Density-matrix bounds for HNCHCl as the C–Cl bond stretches, (8e, 8o)

The model geometry is planar Cs, with these bond lengths in Å: C–N 1.25; C–Cl 1.76; N–H1 1.02; C–H2 1.09. Angles: Cl–C–N 127°, H2–C–N 122°, H1–N–C 114°. Dihedral: Cl–C–N–H1 0°. From there C–Cl is set to r = 1.5, 1.76, 2.1, 2.6, 3, 3.5 and 4.4 Å, the pieces moving rigidly. At each point H is the Coulomb Hamiltonian of 8 electrons in the 8 natural orbitals of a ¹A′ CASSCF/def2-SVP solution, with 12 inner orbitals (10 a′, 2 a″) kept full. This finite model is defined by its integrals in double precision, and its lower bounds say nothing about the continuum.

Orbitals at 1.76 Å (Cs labels; main atomic weights):
1 (a′): σ(C–N, C–H2); N 2p 40%, C 2s 34%
2 (a′): σ(C–N, C–H2); C 2p 50%, H2 1s 29%
3 (a′): σ(C–Cl); Cl 3p 60%, C 2p 30%
4 (a″): π(C–N); N 2p 56%, C 2p 44%
5 (a″): π*(C–N); C 2p 53%, N 2p 44%
6 (a′): σ*(C–Cl); C 2s 35%, Cl 3p 29%, C 2p 16%
7 (a′): σ*(C–H2); H2 1s 46%, C 2p 38%
8 (a′): σ*(C–N); C 2p 36%, N 2p 18%, N 2s 15%

E(r) is H's lowest singlet eigenvalue, in millihartree (mEh) from −552.736 hartree. The correlation energy will mean its depth below the restricted Hartree–Fock solution of H that is reached from Φ, the closed-shell determinant of these orbitals with most weight in that state. How do the lower bounds hold up along this path, and do MP2 or coupled cluster fall below them?

Energy bounds are rounded outwards (lower ones down, upper ones up), and MP2, CCSD and CCSD(T) energies towards E. The bounds' gaps, and the percentages that follow, come from the printed numbers.

⟨H⟩ is linear in the one- and two-electron density matrices (the moments), so its minimum under conditions that every state obeys is a lower bound, here certified in interval arithmetic. The minimizing moments are called the optimum. With annihilators a, occupations n = a†a and their total N, ⟨B†B⟩ ≥ 0 for any linear combination B of monomials aa (D), a†a† (Q) or a†a (G). For aaa (T1) or a†aa (T2), the three-electron terms cancel in ⟨B†B + BB†⟩ ≥ 0. The moments are spin-invariant, and obey the sum rules ⟨X(N − 8)⟩ = ⟨XS_z⟩ = 0 for X = 1 or a†a.

Full CI gives the trial state Ψ (¹A′), which is numerically exact, so the gaps below are the lower bounds' own slack.
r | natural occupations | weight of Φ | correlation energy | E ≤
1.5 Å | 1.99 1.98 1.98 1.93 0.07 0.02 0.02 0.01 | 0.94 | 100 | −58.602
1.76 Å | 1.98 1.98 1.97 1.93 0.07 0.03 0.02 0.02 | 0.93 | 109 | −109.709
2.1 Å | 1.98 1.98 1.94 1.93 0.08 0.06 0.02 0.02 | 0.92 | 120 | −88.496
2.6 Å | 1.98 1.97 1.92 1.84 0.17 0.08 0.02 0.02 | 0.86 | 136 | −36.653
3 Å | 1.98 1.98 1.92 1.65 0.36 0.08 0.02 0.02 | 0.77 | 159 | −7.581
3.5 Å | 1.98 1.98 1.92 1.34 0.66 0.08 0.02 0.02 | 0.63 | 197 | 8.404
4.4 Å | 1.98 1.98 1.92 1.07 0.93 0.08 0.02 0.02 | 0.50 | 247 | 13.743

Lower bounds, with each gap as a share of the correlation energy:
r | DQ | DQG | DQG+T1 | DQG+T1+T2
1.5 Å | −456 (397%) | −69.97 (11%) | −61.31 (2.7%) | −58.863 (0.26%)
1.76 Å | −552 (406%) | −123.57 (13%) | −113.26 (3.3%) | −110.067 (0.33%)
2.1 Å | −544 (380%) | −104.53 (13%) | −93.21 (3.9%) | −88.986 (0.41%)
2.6 Å | −453 (306%) | −53.19 (12%) | −42.59 (4.4%) | −37.309 (0.48%)
3 Å | −427 (264%) | −25.12 (11%) | −13.94 (4.0%) | −8.301 (0.45%)
3.5 Å | −419 (217%) | −9.40 (9.0%) | 2.48 (3.0%) | 7.736 (0.34%)
4.4 Å | −425 (178%) | −3.61 (7.0%) | 8.41 (2.2%) | 13.112 (0.26%)
mean seconds | 0.1 | 0.2 | 0.5 | 4.0

Next is the DQG optimum, uncertified. An eigenvalue is the least value of a condition's mean square over B with coefficients of norm 1 (– if above −10⁻⁵).
r | DQG gap | largest difference from Ψ's occupations | T1 eigenvalue | T2 eigenvalue | gap closed by T1
1.5 Å | 11.368 | 0.0073 | −0.0064 | −0.0092 | 76%
1.76 Å | 13.861 | 0.0095 | −0.0075 | −0.011 | 74%
2.1 Å | 16.034 | 0.012 | −0.0085 | −0.013 | 71%
2.6 Å | 16.537 | 0.014 | −0.0094 | −0.014 | 64%
3 Å | 17.539 | 0.015 | −0.011 | −0.017 | 64%
3.5 Å | 17.804 | 0.016 | −0.014 | −0.019 | 67%
4.4 Å | 17.353 | 0.015 | −0.014 | −0.019 | 69%

At 1.76 Å, Ψ has the leading weights |22220000⟩ 0.934, |22202000⟩ 0.027, |22020200⟩ 0.0072 (digits are occupations of that point's natural orbitals, in order). The DQG optimum violates T1, for example on orbitals 1 [σ(C–N, C–H2)], 3 [σ(C–Cl)], 4 [π(C–N)] and 5 [π*(C–N)]. Take B₁ = a₅↑a₄↑a₃↑ and B₂ = a₅↑a₄↑a₁↑ (braces are anticommutators).
rounded mean of | Ψ | DQG
{B₁†, B₁} = n₃↑n₄↑n₅↑ + (1−n₃↑)(1−n₄↑)(1−n₅↑) = 1 − n₃↑ − n₄↑ − n₅↑ + n₃↑n₄↑ + n₃↑n₅↑ + n₄↑n₅↑ | 0.0013 | −0.0001
{B₂†, B₂} = n₁↑n₄↑n₅↑ + (1−n₁↑)(1−n₄↑)(1−n₅↑) | 0.0007 | −0.0001
{B₁†, B₂} = [n₄↑n₅↑ − (1−n₄↑)(1−n₅↑)]a†₃↑a₁↑ = −(1 − n₄↑ − n₅↑)a†₃↑a₁↑ | 0.0004 | 0.0017
The last column's −0.0001 for B₁ is already impossible, and the cross term makes it worse. For B = B₁ − B₂, ⟨B†B + BB†⟩ = −0.0001 − 0.0001 − 2×0.0017 = −0.0036, against 0.0012 in Ψ. Alone, this 2×2 block gives E ≥ −123.43, closing 1.0% of the gap.

That optimum also violates T2, for example on orbitals 1 [σ(C–N, C–H2)], 4 [π(C–N)], 7 [σ*(C–H2)] and 8 [σ*(C–N)]. Take B₁ = a†₄↓a₇↑a₁↑ and B₂ = a†₄↓a₈↑a₁↑.
rounded mean of | Ψ | DQG
{B₁†, B₁} = n₁↑(1−n₄↓)n₇↑ + (1−n₁↑)n₄↓(1−n₇↑) = n₄↓ − n₁↑n₄↓ + n₁↑n₇↑ − n₄↓n₇↑ | 0.0049 | 0.0014
{B₂†, B₂} = n₁↑(1−n₄↓)n₈↑ + (1−n₁↑)n₄↓(1−n₈↑) | 0.0041 | 0.0012
{B₁†, B₂} = [n₁↑(1−n₄↓) − (1−n₁↑)n₄↓]a†₇↑a₈↑ = (n₁↑ − n₄↓)a†₇↑a₈↑ | −0.0010 | −0.0022
In the last column the cross term's size exceeds the Cauchy–Schwarz limit √(0.0014×0.0012) = 0.0013. For B = B₁ + B₂, ⟨B†B + BB†⟩ = 0.0014 + 0.0012 − 2×0.0022 = −0.0018, against 0.0070 in Ψ. Alone, this 2×2 block gains next to nothing.

At 3.5 Å, where the DQG gap is largest in mEh, Ψ has the leading weights |22220000⟩ 0.630, |22202000⟩ 0.309, |22020200⟩ 0.019. The DQG optimum violates T2, for example on orbitals 3 [π(C–N)], 4 [σ(C–Cl)], 5 [σ*(C–Cl)] and 6 [π*(C–N)]. Take B₁ = a†₃↓a₆↑a₄↑ and B₂ = a†₄↓a₅↑a₄↑.
rounded mean of | Ψ | DQG
{B₁†, B₁} = (1−n₃↓)n₄↑n₆↑ + n₃↓(1−n₄↑)(1−n₆↑) = n₃↓ − n₃↓n₄↑ − n₃↓n₆↑ + n₄↑n₆↑ | 0.334 | 0.336
{B₂†, B₂} = n₄↑(1−n₄↓)n₅↑ + (1−n₄↑)n₄↓(1−n₅↑) | 0.004 | 0.001
{B₁†, B₂} = −[n₄↑ + (1−n₄↑)]a†₄↓a†₆↑a₅↑a₃↓ = −a†₄↓a†₆↑a₅↑a₃↓ | 0.026 | 0.045
In the last column the cross term's size exceeds the Cauchy–Schwarz limit √(0.336×0.001) = 0.018. For B = B₁ − 5B₂, ⟨B†B + BB†⟩ = 0.336 + 25×0.001 − 10×0.045 = −0.089, against 0.174 in Ψ. Alone, this 2×2 block gives E ≥ −9.23, closing 1.0% of the gap.

That optimum also violates T1, for example on orbitals 3 [π(C–N)], 4 [σ(C–Cl)], 5 [σ*(C–Cl)] and 6 [π*(C–N)]. Take B₁ = a₅↑a₃↓a₃↑ and B₂ = a₆↑a₄↓a₃↑.
rounded mean of | Ψ | DQG
{B₁†, B₁} = n₃↑n₃↓n₅↑ + (1−n₃↑)(1−n₃↓)(1−n₅↑) = 1 − n₃↑ − n₃↓ − n₅↑ + n₃↑n₃↓ + n₃↑n₅↑ + n₃↓n₅↑ | 0.334 | 0.336
{B₂†, B₂} = n₃↑n₄↓n₆↑ + (1−n₃↑)(1−n₄↓)(1−n₆↑) | 0.004 | 0.000
{B₁†, B₂} = [n₃↑ + (1−n₃↑)]a†₃↓a†₅↑a₆↑a₄↓ = a†₃↓a†₅↑a₆↑a₄↓ | −0.026 | −0.045
In the last column B₂ has a mean square of about zero, which by Cauchy–Schwarz leaves no room for such a cross term. For B = B₁ + 5B₂, ⟨B†B + BB†⟩ = 0.336 + 25×0.000 − 10×0.045 = −0.114, against 0.174 in Ψ. Alone, this 2×2 block gives E ≥ −9.29, closing 0.6% of the gap.

At 4.4 Å, Ψ has the leading weights |22220000⟩ 0.504, |22202000⟩ 0.436, |22020200⟩ 0.015. The DQG optimum violates T2, for example on orbitals 3 [π(C–N)], 4 [σ(C–Cl)], 5 [σ*(C–Cl)] and 6 [π*(C–N)]. Take B₁ = a†₃↓a₆↑a₄↑ and B₂ = a†₄↓a₅↑a₄↑.
rounded mean of | Ψ | DQG
{B₁†, B₁} = (1−n₃↓)n₄↑n₆↑ + n₃↓(1−n₄↑)(1−n₆↑) = n₃↓ − n₃↓n₄↑ − n₃↓n₆↑ + n₄↑n₆↑ | 0.457 | 0.460
{B₂†, B₂} = n₄↑(1−n₄↓)n₅↑ + (1−n₄↑)n₄↓(1−n₅↑) | 0.005 | 0.002
{B₁†, B₂} = −[n₄↑ + (1−n₄↑)]a†₄↓a†₆↑a₅↑a₃↓ = −a†₄↓a†₆↑a₅↑a₃↓ | 0.031 | 0.054
In the last column the cross term's size exceeds the Cauchy–Schwarz limit √(0.460×0.002) = 0.030. For B = B₁ − 6B₂, ⟨B†B + BB†⟩ = 0.460 + 36×0.002 − 12×0.054 = −0.116, against 0.265 in Ψ. Alone, this 2×2 block, the better of two tried, gives E ≥ −3.57, closing 0.2% of the gap.

MP2, CCSD (iterated from the CISD amplitudes) and CCSD(T) are floating-point values for the same H, on the restricted Hartree–Fock solution that Φ relaxes to. A value below a lower bound is marked with the first rung that shows it. Unmarked values lie above E.
r | HOMO–LUMO gap (hartree) | MP2 | CCSD | CCSD(T)
1.5 Å | 0.75 | −39.4 | −58.01 | −58.30
1.76 Å | 0.75 | −88.4 | −108.91 | −109.34
2.1 Å | 0.67 | −63.5 | −87.33 | −88.03
2.6 Å | 0.42 | −2.6 | −34.4 | −36.06
3 Å | 0.31 | 39.5 | −4.0 | −7.519
3.5 Å | 0.22 | 75.6 | 13.1 | 5.1 < DQG+T1+T2
4.4 Å | 0.14 | 82.4 | 19.3 | 2.1 < DQG+T1
CCSD(T) is below this H's exact energy at 3.5 Å and 4.4 Å, at 4.4 Å by at least 13.112 − 2.1 = 11.012 mEh (4.5% of the correlation energy).

One point's lower bound and another's upper bound enclose E(4.4 Å) − E(1.76 Å), which the trial energies put at 123.452.
conditions | at least | at most | width over that
DQG | −3.61 − (−109.709) = 106.099 | 13.743 − (−123.57) = 137.313 | 25%
DQG+T1 | 8.41 − (−109.709) = 118.119 | 13.743 − (−113.26) = 127.003 | 7.2%
DQG+T1+T2 | 13.112 − (−109.709) = 122.821 | 13.743 − (−110.067) = 123.81 | 0.80%
DQG proves that 1.76 Å is the lowest of these points in this orbital space, whereas DQ cannot rule out 1.5 Å, 2.1 Å, 2.6 Å, 3 Å, 3.5 Å or 4.4 Å.